Rydberg blockade on a ring of 20, at detuning Δ = 3

20 atoms are numbered around a ring, and neighbours are blockaded. No such pair may be doubly excited. In units of half the Rabi frequency, H = −Σ σˣᵢ − Δk on the allowed configurations, where k counts excited atoms and Δ = 3. Bound the lowest energy E₀.

Bounds, including those on Hψ/ψ, ⟨k⟩ and the cliques' levels, are rounded outwards (lower ones down, upper ones up). Widths come from the printed bounds.

Keeping the blockade only inside the cliques {1,2}, {3,4}, {5,6}, {7,8}, {9,10}, {11,12}, {13,14}, {15,16}, {17,18}, {19,20} enlarges the space, which can only lower the energy. Each clique is then a superatom whose drive grows as √size, with lowest level −(3 + √(9 + 4×2))/2 > −3.562, so E₀ ≥ −10×3.562 = −35.62.

Off-diagonal elements are ≤ 0, so E₀ ≥ min Hψ/ψ for any ψ > 0 (Barta). The N(k) configurations with k excitations leave at most F(k) atoms free to be excited. Take ψ = 1.78ᵏ. Then Hψ/ψ (last column) is lowest for an excited set that leaves the most free:
k | N | such a set | its free atoms | F | −k/1.78 − 3k − 1.78F ≥
0 | 1 | {} | {1…20} | 20 | −35.6
1 | 20 | {1} | {3…19} | 17 | −33.83
2 | 170 | {1,3} | {5…19} | 15 | −33.83
3 | 800 | {1,3,5} | {7…19} | 13 | −33.83
4 | 2275 | {1,3,5,7} | {9…19} | 11 | −33.83
5 | 4004 | {1,3,5,7,9} | {11…19} | 9 | −33.83
6 | 4290 | {1,3,5,7,9,11} | {13…19} | 7 | −33.84
7 | 2640 | {1,3,5,7,9,11,13} | {15…19} | 5 | −33.84
8 | 825 | {1,3,5,7,9,11,13,15} | {17,18,19} | 3 | −33.84
9 | 100 | {1,3,5,7,9,11,13,15,17} | {19} | 1 | −33.84
10 | 2 | {1,3,5,7,9,11,13,15,17,19} | {} | 0 | −35.62
So this ψ gives E₀ ≥ −35.62. From above, ψ = 9.2ᵏ weights the rows by N×84.64ᵏ, mostly k = 8 (3.5%), k = 9 (35.8%) and k = 10 (60.6%). The unrounded weights give ⟨k⟩ ≥ 9.568, so E₀ ≤ −(3 + 2/9.2)⟨k⟩ ≤ −30.78.

Now let ψ be any function of k. Barta gives E₀ ≥ −34.11 if every ratio r(k) = ψ(k+1)/ψ(k) has F(k)r(k) ≤ 34.11 − 3k − k/r(k−1). Rounding each down:
  r(0) = 34.11/20 → 1.705
  r(1) = (34.11 − 3 − 1/1.705)/17 → 1.795
  r(2) = (34.11 − 6 − 2/1.795)/15 → 1.799
  r(3) = (34.11 − 9 − 3/1.799)/13 → 1.803
  r(4) = (34.11 − 12 − 4/1.803)/11 → 1.808
  r(5) = (34.11 − 15 − 5/1.808)/9 → 1.816
  r(6) = (34.11 − 18 − 6/1.816)/7 → 1.829
  r(7) = (34.11 − 21 − 7/1.829)/5 → 1.856
  r(8) = (34.11 − 24 − 8/1.856)/3 → 1.933
  r(9) = (34.11 − 27 − 9/1.933)/1 → 2.454
and finally 34.11 − 30 − 10/2.454 ≈ 0.035 ≥ 0. This is a tridiagonal eigenproblem with squared off-diagonals (k+1)F(k) = 20, 34, 45, 52, 55, 54, 49, 40, 27, 10. Rayleigh's upper bound replaces F(k) by its mean (k+1)N(k+1)/N(k), giving 20, 2²×170/20 ≈ 34.0, 3²×800/170 ≈ 42.4, 4²×2275/800 ≈ 45.5, 5²×4004/2275 ≈ 44.0, 6²×4290/4004 ≈ 38.6, 7²×2640/4290 ≈ 30.2, 8²×825/2640 ≈ 20.0, 9²×100/825 ≈ 9.82, 10²×2/100 ≈ 2.00.

Barta's and Rayleigh's bounds, each optimized separately, with parameters counted after symmetry and widths relative to the 3.049 that driving provably gains below −30:
  ψ(k), from the two tridiagonal eigenvalues (10 parameters): [−34.1022, −31.0996], 98.5%
  × a factor per free atom (11 parameters, 0.2 s): [−33.2373, −32.3262], 30%
  eigenvector (all 15,127 configurations): [−33.0491, −33.0490]

Eigenvectors also give E₀ ≥ −30.7818 at Δ = 2.75 and −35.346 at 3.25. By concavity in Δ, the ground state's ⟨k⟩ lies between 4(33.049 − 30.7818) = 9.0688 and 4(35.346 − 33.049) = 9.188. So a measurement finds one of the 2 maximum independent sets with probability ≥ ⟨k⟩ − 9 ≥ 0.0688 (numerically 0.41).